Diffusion coefficient of an exclusion process with longer or concerted jumps

Each site of an infinite chain is empty (0) or holds a particle (1). Strings of adjacent sites change at these rates:
0100 ⇌ 0010: 2 both ways
1101 ⇌ 1011: 1 both ways
1100 ⇌ 0011: 2 both ways
1110 ⇌ 0111: 1 both ways
In equilibrium the sites are independent, and 0, 1 have probabilities 1/2, 1/2. Particles are conserved, so there is no gap: if nothing else is conserved, hydrodynamics predicts that a wave of small wave number k relaxes at the rate Dk². Bound the Green–Kubo coefficient D.

Bounds are rounded outwards (lower ones down, upper ones up). Percentages come from the printed bounds, and the one after “at least” is rounded down.

The density is 1/2, and the particle number's variance per site is χ = 1/4. By the Varadhan–Spohn formula, Dχ is the infimum of ΣPc(d + δG)². The sum is over the forward moves, of probability P, rate c and particle displacement d, and δG is the change in any weighted count G of local patterns. G = 0 gives Dχ ≤ (1/16)(2) + (1/16) + (1/16)(2)(16) + (1/16)(9) = 11/4, so D ≤ 11.

Upper bounds. Let N count a pattern, with * for any site. Scaling one count optimally removes b²/A, where b = ΣPc·d·δG and A = ΣPc·δG². For G = N(1*11) − N(11*1), the flux Pc splits by (d, δG) as (1, 0): 27/256, (1, 1): 9/128, (1, 2): 3/256, (3, −2): 1/1024, (3, −1): 3/256, (3, 0): 19/512, (3, 1): 3/256, (3, 2): 1/1024, (4, −2): 1/128, (4, −1): 3/64, (4, 0): 9/128. The distinct gains from a pattern of up to 4 sites that contains no 0, alone or less its mirror image:
G | b | A | D ≤
N(1*11) | −5/64 | 31/128 | 10.90
N(1*11) − N(11*1) | −5/32 | 29/128 | 10.57

Lower bounds. Take other reversible rates a, of either sign, on the same moves, such that forward minus backward rates in a window equal h(window less its last site) − h(window less its first). Then ΣPa·δG = 0 for every G, and Cauchy–Schwarz gives Dχ ≥ (ΣPad)²/Σ(Pa²/c).
With each rule padded to 4 sites, take a = 4 for 0100→0010, 2 for 1101→1011, 6 for 1100→0011, 3 for 1110→0111. Then h = 4[*1*] + 2[*11] + 4[1*1] + 2[11*] − 3[111], where brackets test a pattern. So Dχ ≥ (39/16)²/(39/16), and D ≥ 39/4.
With each rule padded to 6 sites, take a = 5 for 001000→000100, 6 for 001001→000101, 6 for 101000→100100, 7 for 101001→100101, 4 for 011010→010110, 3 for 011011→010111, 3 for 111010→110110, 2 for 111011→110111, 10 for 011000→000110, 11 for 011001→000111, 11 for 111000→100110, 12 for 111001→100111, 3 for 011100→001110, 5 for 011101→001111, 5 for 111100→101110, 7 for 111101→101111. Then h = 5[**1**] + [**1*1] + 5[**11*] − [*1**1] + 6[*1*1*] + [*1*11] + 5[*11**] − 7[*111*] + [*1111] − [1**1*] + [1*1**] − [1*1*1] − [1*111] + [11*1*] + [11*11] − [111*1] + [1111*]. So Dχ ≥ (17/4)²/(231/32), and D ≥ 10.00.

Optimizing over all patterns, or all such rates, within a window:
sites | independent choices of a | D ≥ | D ≤ | seconds
2 | – | – | 11.00 | <0.01
3 | – | – | 11.00 | <0.01
4 | 3 | 9.750 | 10.57 | <0.01
5 | – | – | 10.55 | 0.02
6 | 5 | 10.01 | 10.49 | 0.2
7 | – | – | 10.45 | 0.4
8 | 11 | 10.06 | 10.44 | 2
10 | 32 | 10.14 | – | 2

So 10.14 ≤ D ≤ 10.44, a width of 2.9% of the upper bound. The uncorrelated estimate G = 0 is too high by at least 5.3%. With the same rates at other densities (a on 8 sites, G on 7):
density | bound from G = 0 | D ≥ | D ≤
1/10 | 4.600 | 4.465 | 4.512
1/4 | 7.750 | 7.172 | 7.393
3/4 | 11.75 | 11.31 | 11.49
9/10 | 11.00 | 10.91 | 10.95